Choosing moments to bound the energy of a seven-site cluster with 13 bonds in the Hubbard model

The seven sites have one orbital each, and the 13 bonds are 1–2–…–7, 1–6, 1–7, 2–7, 3–5, 4–6, 4–7 and 5–7. The Hamiltonian is H = −t Σ hᵢⱼ + Σ εᵢnᵢ + U Σ nᵢ↑nᵢ↓, where hᵢⱼ = Σσ (c†ᵢσ cⱼσ + h.c.) hops along a bond. Here t = 1 and U = 4, so energies are in units of t. The site energy εᵢ is 1 on site 2, and 0 elsewhere.

E₀ is the lowest energy of this finite lattice model with four electrons. Which of 10 families of constraints raise a lower bound on it most cheaply?

Bounds are rounded outwards (lower ones down, upper ones up), and in the table of candidates, shares between 1.5% and 2% are rounded down. Unless stated otherwise, gaps and percentages come from the printed numbers.

The one-electron levels are −3.786, −1.061, −0.369, 0.882, 1, 1.831 and 2.504, so four free electrons close a shell below a gap of 0.692, at a total of −9.69. With the interaction, the best determinant found, with Sᶻ = 1, gives E₀ ≤ −7.5118, and a Lanczos vector of spin 0 over 441 determinants gives E₀ ≤ −8.0028. Their difference, 0.4910, serves as the correlation energy.

A ground state makes the matrix ⟨A†B⟩ positive semidefinite for A, B in any list of operators, and has ⟨A†(Σnᵢ − 4)⟩ = 0, so the least ⟨H⟩ under these conditions is a lower bound. The first list has 1, cᵢσ, nᵢ, nᵢ↑nᵢ↓, cᵢ↑cᵢ↓, the spins Sᵢ and their adjoints. Averaging over spin rotations and the symmetry (4↔5) leaves 123 unknown moments, and the bound is −9.6948, which up to rounding is no better than dropping the interaction. No state has the optimal moments found. They make site 1 empty, single and double with probabilities p₀ = 0.061, p₁ = 0.939 and p₂ = 0.000, for which Cauchy–Schwarz limits √(⟨h₁₂⟩² + ⟨h₁₆⟩² + ⟨h₁₇⟩²) to √(8p₁)(√p₀ + √p₂) = 0.68, yet they have √(0.766² + 0.949² + 1.248²) = 1.74.

At site 1 the equations of motion are
  [c₁↑, H] = −c₂↑ − c₆↑ − c₇↑ + 4n₁↓c₁↑,
  [n₁↓c₁↑, H] = 4n₁↓c₁↑ − (n₁↓c₂↑ − S⁻₁c₂↓ + c†₂↓c₁↑c₁↓) − (n₁↓c₆↑ − S⁻₁c₆↓ + c†₆↓c₁↑c₁↓) − (n₁↓c₇↑ − S⁻₁c₇↓ + c†₇↓c₁↑c₁↓).
They suggest some of these 10 candidates, each taken together with adjoints, spin-rotated images and i ↔ j:
- Hubbard operators: nᵢ↓cᵢ↑ on the 7 sites
- bond hops: c†ᵢσ cⱼσ′ on the 13 bonds
- spin-dressed electrons: Sᶻᵢcⱼ↑ + S⁻ᵢcⱼ↓ on the 13 bonds
- charge-dressed electrons: nᵢcⱼ↑ on the 13 bonds
- pair-dressed holes: c†ⱼ↓cᵢ↑cᵢ↓ on the 13 bonds
- spin-3/2 operators: S⁺ᵢcⱼ↓ on the 13 bonds
- assisted hops: Σσ (nᵢ,−σ − ½)c†ᵢσ cⱼσ on the 13 bonds
- distant hops: c†ᵢσ cₖσ′ on the 8 pairs i, k two bonds apart
- two-site density matrices: ρ ⪰ 0 on the 13 bonds
- three-site density matrices: ρ ⪰ 0 on the 23 connected triples

Each round tries every candidate left. The table gives the share of the remaining gap that it closes, and in brackets the moments that it adds. Of those that close at least 2% and a third of the round's largest share, the best per added moment is kept. A row ends when its family is kept. We stop after six rounds. Figures for sets whose bounds aren't printed use unrounded values.

candidate | round 1 | round 2 | round 3 | round 4 | round 5 | round 6
Hubbard operators | 63% (47)
bond hops | 56% (277) | 18% (258) | 8% (198) | 5% (153) | 3% (108) | 1.6% (108)
spin-dressed electrons | 0% (279) | 71% (306)
charge-dressed electrons | 17% (262) | 35% (289) | 35% (449)
pair-dressed holes | 56% (247) | 20% (311) | 21% (465) | 27% (625) | 41% (448)
spin-3/2 operators | 0% (254) | 0% (234) | 14% (70) | 4% (70) | 0.3% (70) | <0.1% (70)
assisted hops | 42% (599) | 9% (564) | 7% (537) | 1% (425) | 7% (216) | 2% (216)
distant hops | 4% (152) | 0.2% (140) | 3% (104) | 11% (78) | 13% (78) | 14% (78)
two-site density matrices | 36% (29) | 12% (0) | 8% (0) | 1.7% (0) | 0% (0) | 0% (0)
three-site density matrices | 64% (1057) | 51% (1010) | 48% (828) | 39% (660)

round | added | moments | largest block | seconds for the kept set | E₀ ≥ | gap/correlation energy
1 | Hubbard operators | 170 | 12 | 0.04 | −8.6243 | 127%
2 | spin-dressed electrons | 476 | 31 | 0.1 | −8.1805 | 36%
3 | charge-dressed electrons | 925 | 50 | 0.8 | −8.1180 | 23%
4 | three-site density matrices | 1585 | 50 | 3.8 | −8.0735 | 14%
5 | pair-dressed holes | 2033 | 69 | 7.4 | −8.0444 | 8.5%
6 | distant hops | 2111 | 69 | 8.9 | −8.0385 | 7.3%

The spin-dressed electrons work together with the Hubbard operators: they raise the bound by under 0.001 in round 1, but by 0.4438 in round 2. Once the Hubbard operators are in, the gain from bond hops falls from 0.952 to 0.115. Leaving one family out of the final set multiplies its gap by 3.3 (Hubbard operators), 4.0 (spin-dressed electrons), 1.73 (charge-dressed electrons), 2.2 (three-site density matrices), 1.73 (pair-dressed holes) and 1.17 (distant hops).

Here are some uncertified moments of the optima found, beside the symmetry-averaged trial state's. Spin correlations are left out where the energy needn't fix them yet.

moment | round 1 | round 2 | round 6 | trial state
⟨n₁⟩ | 0.669 | 0.711 | 0.722 | 0.734
⟨n₂⟩ | 0.428 | 0.339 | 0.287 | 0.241
⟨n₃⟩ | 0.765 | 0.713 | 0.720 | 0.717
⟨n₄⟩ | 0.529 | 0.564 | 0.580 | 0.598
⟨n₆⟩ | 0.547 | 0.526 | 0.514 | 0.497
⟨n₁↑n₁↓⟩ | 0.011 | 0.043 | 0.051 | 0.062
⟨n₂↑n₂↓⟩ | 0.003 | 0.004 | 0.005 | 0.005
⟨n₃↑n₃↓⟩ | 0.014 | 0.024 | 0.029 | 0.032
⟨n₄↑n₄↓⟩ | 0.019 | 0.033 | 0.039 | 0.042
⟨n₆↑n₆↓⟩ | 0.018 | 0.025 | 0.028 | 0.029
⟨h₁₂⟩ | 0.806 | 0.768 | 0.753 | 0.770
⟨h₁₆⟩ | 0.664 | 0.751 | 0.800 | 0.846
⟨h₁₇⟩ | 0.947 | 0.968 | 0.982 | 1.032
⟨h₂₃⟩ | 0.552 | 0.217 | 0.079 | −0.080
⟨h₂₇⟩ | 0.545 | 0.637 | 0.630 | 0.673
⟨S₁·S₂⟩ | – | −0.046 | −0.041 | −0.051
⟨S₁·S₆⟩ | – | −0.091 | −0.093 | −0.105
⟨S₁·S₇⟩ | – | −0.149 | −0.159 | −0.176
⟨S₂·S₃⟩ | – | −0.077 | −0.046 | −0.044

The mean occupations per one-electron orbital, each rounded on its own, are:

level | round 1 | round 2 | round 6 | trial state
−3.786 | 1.967 | 1.940 | 1.936 | 1.938
−1.061 | 1.287 | 1.522 | 1.609 | 1.740
−0.369 | 0.735 | 0.438 | 0.322 | 0.176
0.882 | 0.006 | 0.038 | 0.054 | 0.053
1.000 | 0.003 | 0.026 | 0.034 | 0.035
1.831 | 0.001 | 0.026 | 0.031 | 0.037
2.504 | 0.001 | 0.009 | 0.015 | 0.020

With the multipliers checked in interval arithmetic, the families kept give −8.0385 ≤ E₀ ≤ −8.0028. For other values of U, here is the bracket with the first list and Hubbard operators, and the share of it that one more family closes.

U | −8 | −2 | 1 | 2 | 8 | 16
E₀ ≤ | −19.341 | −11.304 | −9.114 | −8.657 | −7.283 | −6.745
E₀ ≥ | −20.003 | −11.525 | −9.197 | −8.923 | −8.307 | −7.995
bond hops | 9% | 13% | 29% | 24% | 16% | 19%
spin-dressed electrons | 19% | 36% | 77% | 77% | 66% | 67%
charge-dressed electrons | 42% | 44% | 56% | 44% | 35% | 40%
pair-dressed holes | 23% | 25% | 43% | 31% | 17% | 14%
spin-3/2 operators | 0% | 0% | 0% | 0% | 0% | 0%
assisted hops | 11% | 3% | 8% | 8% | 14% | 22%
distant hops | 0% | 0% | 0% | 0% | 2% | 2%
two-site density matrices | 11% | 4% | 12% | 10% | 13% | 11%
three-site density matrices | 41% | 34% | 49% | 50% | 55% | 60%